Three strictly correlated electrons in a dot of 12 squares

In the continuous plane, the density ρ is constant on unit squares, listed with their lowest corners: A (0,0) 0.15, B (0,1) 0.15, C (1,1) 0.25, D (3,1) 0.45, E (0,2) 0.15, F (1,2) 0.2, G (2,2) 0.3, H (3,2) 0.4, J (1,3) 0.2, K (2,3) 0.3, L (1,4) 0.2, M (2,4) 0.25. Pairs at distance d repel with w = 1/d. V is the least mean repulsion of any plan, a joint distribution of the 3 positions with density ρ.

Bounds on V are rounded outwards (lower ones down, upper ones up). Gaps come from the printed numbers.

With ∫rρ = (6.6, 7.75) and ∫r²ρ = 42.00, the mean d² of a pair is at most (42.00 − 103.62/3) = 7.46, which would need a fixed centre of mass. As w is falling and convex in d², V ≥ 1.098.

A plan on cell centres becomes a continuous one, with the same distances, when all particles slide together across their cells. This one gives V ≤ 1.295:
probability | cells | d² | repulsion, rounded
0.15 | AGM | 8, 20, 4 | 0.354 + 0.224 + 0.500 = 1.078
0.15 | BDK | 9, 8, 5 | 0.333 + 0.354 + 0.447 = 1.134
0.2 | CHJ | 5, 4, 5 | 0.447 + 0.500 + 0.447 = 1.394
0.05 | CHL | 5, 9, 8 | 0.447 + 0.333 + 0.354 = 1.134
0.05 | DEG | 10, 2, 4 | 0.316 + 0.707 + 0.500 = 1.523
0.1 | DEK | 10, 5, 5 | 0.316 + 0.447 + 0.447 = 1.210
0.05 | DFK | 5, 5, 2 | 0.447 + 0.447 + 0.707 = 1.601
0.1 | DGL | 2, 13, 5 | 0.707 + 0.277 + 0.447 = 1.431
0.05 | FHL | 4, 4, 8 | 0.500 + 0.500 + 0.354 = 1.354
0.1 | FHM | 4, 5, 5 | 0.500 + 0.447 + 0.447 = 1.394

For a lower bound, take any plan and round each coordinate up or down at random, independently and without bias, to a mesh of spacing h. That adds a variance of h²/6 on average, so if w″ ≤ κ the repulsion rises by at most κh²/6 for each pair and axis, or κh² in all. Lowering 1/d to (3c² − d²)/(2c³) for d < c makes κ = 2/c³. Whatever the plan, each cell's weight goes equally to its corners, giving node occupations m. So for any potential u on the nodes, the rounded plan costs at least the mesh bound, Σmu + min(repulsion − Σu), minimized over all their configurations. For h = 1 and c = 2.5, with an optimal u rounded:
y = 0, x = 0, 1: m = 0.0375, 0.0375; u = 0, 0.081
y = 1, x = 0, 1, 2, 3, 4: m = 0.075, 0.1375, 0.0625, 0.1125, 0.1125; u = 0.118, 0.248, 0.307, 0.295, 0.182
y = 2, x = 0, 1, 2, 3, 4: m = 0.075, 0.1875, 0.1875, 0.2875, 0.2125; u = 0.196, 0.389, 0.502, 0.465, 0.288
y = 3, x = 0, 1, 2, 3, 4: m = 0.0375, 0.1375, 0.25, 0.25, 0.1; u = 0.196, 0.416, 0.524, 0.48, 0.315
y = 4, x = 1, 2, 3: m = 0.1, 0.2375, 0.1375; u = 0.288, 0.374, 0.339
y = 5, x = 1, 2, 3: m = 0.05, 0.1125, 0.0625; u = 0.118, 0.174, 0.152
Rounded down, Σmu is 1.0417 and the minimum is 0.0758, with particles at (1, 2), (4, 2) and (2, 4).

Finer meshes, with upper bounds from sliding plans across cells of side h (the best of which stands for V in gap/V), give
h | nodes | c | mesh bound | κh², rounded up | V ≥ | V ≤ | gap/V | time
1 | 23 | 2.5 | 1.117 | 0.128 | 0.989 | 1.295 | 25% | 0.02 s
1/2 | 69 | 2.2 | 1.180 | 0.047 | 1.133 | 1.239 | 8.7% | 0.06 s
1/3 | 139 | 2.2 | 1.186 | 0.021 | 1.165 | 1.229 | 5.2% | 0.3 s
1/4 | 233 | 2.1 | 1.197 | 0.014 | 1.183 | 1.226 | 3.5% | 1 s
1/6 | 493 | 2 | 1.2063 | 0.0070 | 1.1993 | 1.2233 | 2.0% | 13 s

Averages over the finest plan (uncertified):
one electron in | the others' centre | nearest neighbour
A, around (0.5, 0.5) | (2.5, 2.9) | 3.0
B, around (0.5, 1.5) | (2.8, 2.9) | 2.5
C, around (1.5, 1.5) | (2.5, 3.3) | 2.2
D, around (3.5, 1.5) | (1.8, 3.1) | 2.1
E, around (0.5, 2.5) | (3.0, 2.4) | 2.3
F, around (1.5, 2.5) | (3.0, 2.9) | 2.1
G, around (2.5, 2.5) | (1.9, 2.8) | 2.0
H, around (3.5, 2.5) | (1.5, 2.5) | 2.0
J, around (1.5, 3.5) | (2.3, 1.8) | 2.0
K, around (2.5, 3.5) | (2.1, 1.9) | 2.1
L, around (1.5, 4.5) | (2.6, 2.1) | 2.4
M, around (2.5, 4.5) | (2.2, 2.0) | 2.3